A static Holstein distortion of the attractive Hubbard model on the trimerized chain at n = 1

Spin-½ electrons move on an infinite one-dimensional lattice with sites A, B, C, D, E and F in each cell. Each cell's bonds, with the far end's cell offset in brackets, are of two types:
  α (in trimers): A–B, B–C, D–E, E–F, with t = 1
  β (between trimers): C–D, F–A(1), with t = 0.8
Each site has two bonds.

  H = −Σ_bonds t T_ij + Σ_sites (U/2) q_i²,

with T_ij = Σ_σ (c†_iσ c_jσ + h.c.) and q_i = n_i − 1. Here U = −4. There is n = 1 electron per site, and e is the ground-state energy per site. A static distortion adds u n_i to H on B, and subtracts it on E, at an elastic cost Ku² per site, with |u| ≤ 4. For which K does the minimum of Φ = e(u) + Ku² provably lie at u ≠ 0, and where?

Bounds on e, Φ and |u| are rounded outwards (lower ones down, upper ones up), and the limits on K down. Gaps come from the printed numbers.

Lower bounds come from Anderson's argument. In a symmetry-averaged state equivalent terms have equal means, so one cell of H − μ Σ q_i has the same mean as any cluster operator h with the same total coefficient for each type of term. That mean is at least the lowest level of h over all particle numbers. The equivalent sites are A ~ C ~ D ~ F and B ~ E. At u ≠ 0 only the symmetries that keep the distortion count, so some types split. The coefficients are optimized on the sites B0 C0 D0 E0, and then on B0 C0 D0 E0 F0 A1 B1, in 0.6 s a point. Sites are named by position, so B1 is site B of cell 1. Upper bounds are from matrix-product states of bond dimension up to 56. The gap between the two is given relative to the energy 0.514 that the undistorted trial state gains over uncorrelated sites, filled at random so as to minimize just the on-site terms. At u = 0 these have energy −2.000.

At u = 0, with sites numbered from 1 as listed, the coefficients on four sites round to
  h = −4(T_12 + T_34)/2 − 1.6 T_23 − 8(q_2² + q_3²)/2 − 4(q_1² + q_4²)/2.
With 0, 1, 2, … electrons the lowest levels are about −12.00, −11.81, −14.74, −14.26, −16.383, −14.26, −14.74, −11.81, −12.00. The proved minimum gives e ≥ −16.3826/6 ≥ −2.731.

At u = 2, the coefficients on four sites, at μ = 0, round to
  h = −2 T_12 − 2 T_34 − 1.6 T_23 − 4 q_2² − 2 q_1² − 4 q_3² − 2 q_4² + 2 q_1 − 2 q_4.
The levels are about −12.00, −12.93, −17.14, −15.88, −18.762, −15.88, −17.14, −12.93, −12.00. The proved minimum gives e ≥ −18.7617/6 ≥ −3.127.

The table's other lower bounds, including all those on 7 sites, come from separate certificates that are not shown. Unless stated otherwise, what follows uses the better lower bound in each row.
u | lower bound, 4 sites | lower bound, 7 sites | upper bound | gap
0 | −2.731 | −2.533 | −2.514 | 3.7%
0.25 | −2.742 | −2.625 | – | –
0.5 | −2.772 | −2.666 | −2.600 | 13%
1 | −2.869 | −2.783 | −2.726 | 11%
1.5 | −2.992 | −2.918 | −2.866 | 10%
2 | −3.127 | −3.062 | −3.013 | 9.5%
2.5 | −3.270 | −3.210 | −3.164 | 8.9%
3 | −3.417 | −3.362 | −3.318 | 8.6%
4 | −3.720 | −3.671 | – | –

The lattice distorts if some trial state has Φ below the lower bound at u = 0:
  u = 0.5: (−2.533 + 2.600)/0.5² proves it for K < 0.268
  u = 1: (−2.533 + 2.726)/1² proves it for K < 0.193
  u = 1.5: (−2.533 + 2.866)/1.5² proves it for K < 0.148
  u = 2: (−2.533 + 3.013)/2² proves it for K < 0.120
  u = 2.5: (−2.533 + 3.164)/2.5² proves it for K < 0.100
  u = 3: (−2.533 + 3.318)/3² proves it for K < 0.087
So u ≠ 0 for every K < 0.268. The bound from four sites would reach K < 0.070. If the trial energy at u = 0 were exact, the limit would be 0.344.

A symmetry reverses u, and e is concave in u since H is linear in it. So between grid points e lies above the chords of the lower bounds. At K = 0.21 the best trial state has Φ ≤ −2.600 + 0.21 × 0.5² ≤ −2.547.
range of u | slope of the chord | Φ is at least | verdict
0 to 0.25 | −0.368 | −2.612 | possible
0.25 to 0.5 | −0.164 | −2.617 | possible
0.5 to 1 | −0.234 | −2.615 | possible
1 to 1.5 | −0.27 | −2.573 | possible
1.5 to 2 | −0.288 | −2.446 | excluded
2 to 2.5 | −0.296 | −2.222 | excluded
2.5 to 3 | −0.304 | −1.898 | excluded
3 to 4 | −0.309 | −1.472 | excluded
Solving for the crossings, and rounding outwards, leaves 0.03 ≤ |u| ≤ 1.15.

At K = 0.15, u = 1 gives Φ ≤ −2.576, which leaves 0.12 ≤ |u| ≤ 1.53. At K = 0.4, u = 0 gives Φ ≤ −2.514, which leaves |u| ≤ 0.71. At K = 1, u = 0 gives Φ ≤ −2.514, which leaves |u| ≤ 0.36.